A lower bound from overlapping impurity models for an 11-site piece of the triangular lattice in the Hubbard model

The sites, with one orbital each, lie on a triangular grid:

 1   2   3   4
   5   6       7
 8   9  10  11

The 17 nearest-neighbour bonds are 1–2–3–4, 5–6, 8–9–10–11, 1–5, 2–5, 2–6, 3–6, 4–7, 5–8, 5–9, 6–9, 6–10 and 7–11. The Hamiltonian is H = −t Σ hᵢⱼ + U Σ nᵢ↑nᵢ↓, where hᵢⱼ = Σσ (c†ᵢσ cⱼσ + h.c.) hops along a bond. Here t = 1 and U = 4, so energies are in units of t.

We bound E₀, the lowest energy of this finite lattice model with 13 electrons, by writing H as small impurity models plus free electrons.

Bounds are rounded outwards (lower ones down, upper ones up). Gaps and their percentages come from the printed numbers.

The one-electron levels are −3.685, −1.732, −1.618, −0.819, −0.618, 0.618, 0.803, 1.495, 1.618, 1.732 and 2.206, so 13 free electrons leave an open shell, with one in the orbital at 0.803. The best determinant found gives −0.215 and a Lanczos vector of spin 1/2 over 152,460 determinants gives E₀ ≤ −1.593. The difference, 1.378, serves as the correlation energy.

Let P be the spin-summed density matrix of free electrons at a temperature τ. For τ = 2, the best of seven tried for single sites, the chemical potential is 0.91 and the occupations, each rounded from its full value, are 1.82, 1.58, 1.56, 1.41, 1.37, 1.07, 1.03, 0.86, 0.83, 0.80 and 0.69. In P, site i is tied to just one other orbital, its bath fᵢ ∝ Σ Pᵢⱼcⱼ over j ≠ i. Since 4n↑n↓ = 2(n − 1)² + 2(n − 1), we take from H, for each site, the two-orbital piece 2(nᵢ − 1)² − vΣσ(c†ᵢσfᵢσ + h.c.) + a(nᵢ − 1) + b(Σσ f†ᵢσfᵢσ − 1), with fᵢ normalized. What remains has no interaction, and the lowest energies of all the parts add up to a lower bound, although the fᵢ overlap. A piece's lowest energy is taken over all electron numbers. Below, fᵢ is row i of 100P, rounded and without its smallest entries, for the first of the equivalent sites; v, a and b are tuned; and the slack is the piece's mean in the symmetry-averaged trial state less its bound.

sites | fᵢ ∝ | v | a | b | energy ≥ | slack
1, 8 | 21c₂ + 21c₅ − 3c₆ − 2c₃ − 2c₈ − 2c₉ | 0.49 | −1.57 | −0.26 | −0.5217 | 0.122
2, 9 | 21c₁ + 21c₃ + 19c₅ + 19c₆ − 4c₉ − 2c₈ − 2c₁₀ | 0.87 | −1.37 | −0.61 | −1.0584 | 0.113
3, 10 | 22c₄ + 21c₂ + 20c₆ − 3c₅ − 2c₁ − 2c₉ | 0.67 | −1.49 | −0.41 | −0.7660 | 0.125
4, 11 | 23c₇ + 22c₃ | 0.55 | −1.57 | −0.31 | −0.6060 | 0.128
5 | 21c₁ + 21c₈ + 19c₂ + 19c₉ + 18c₆ − 3c₃ − 3c₁₀ | 0.92 | −1.23 | −0.67 | −1.1210 | 0.140
6 | 20c₃ + 20c₁₀ + 19c₂ + 19c₉ + 18c₅ − 3c₁ − 3c₈ | 0.76 | −1.3 | −0.51 | −0.8765 | 0.106
7 | 23c₄ + 23c₁₁ | 0.57 | −1.56 | −0.33 | −0.6329 | 0.127

The 11 pieces add up to at least −8.5346. H's one-body matrix less theirs has eigenvalues e = 1.498, 1.505, 1.667, 1.785, 1.793, 1.796, 1.798, 1.925, 2.157, 2.230 and 2.626, and the remainder is Σ e(n − 1) over those orbitals, plus (U/2)(13 − 11) = 4. With 13 electrons Σ e(n − 1) is at least 1.105, so E₀ ≥ 4 + 1.105 − 8.5346 = −3.4296. The 11 pieces' slacks add up to 1.349, which is 73% of the 1.8366 between this and the upper bound.

With P unrounded, τ sets how far the baths reach. A piece can also be a bond with its baths (orthogonalized to it and each other), any one-body terms and tuned shares of U. Each bound is found and verified in about 0.2 s for sites and 1.0 s for bonds, and gaps are shares of the correlation energy.

τ | neighbours' share of Σ Pᵢⱼ², i ≠ j | E₀ ≥ from 11 sites | gap | E₀ ≥ from 17 bonds | gap
0.1 | 75% | −4.672 | 223% | −3.022 | 104%
0.2 | 78% | −4.474 | 209% | −2.995 | 102%
0.3 | 82% | −4.070 | 180% | −2.919 | 96%
0.5 | 88% | −3.578 | 144% | −2.864 | 92%
0.7 | 91% | −3.476 | 137% | −2.848 | 91%
1 | 95% | −3.376 | 129% | −2.841 | 91%
2 | 99% | −3.372 | 129% | −2.877 | 93%

Without baths, the bounds and gaps are −6.849 (381%) for sites, −5.851 (309%) for bonds, −3.912 (168%) for triples and −3.296 (124%) for connected sets of four. At best, −2.841 ≤ E₀ ≤ −1.593. At other U, the best of those temperatures give:

U | best determinant | E₀ ≤ | τ | E₀ ≥ from sites | gap | τ | E₀ ≥ from bonds | gap
0.5 | −12.9473 | −12.9790 | 1 | −13.2488 | 851% | 0.1 | −13.1109 | 416%
1 | −10.999 | −11.127 | 1 | −11.630 | 393% | 0.1 | −11.437 | 242%
2 | −7.131 | −7.651 | 1 | −8.579 | 178% | 0.2 | −8.340 | 133%
8 | 9.774 | 8.219 | 2 | 5.598 | 169% | 2 | 6.592 | 105%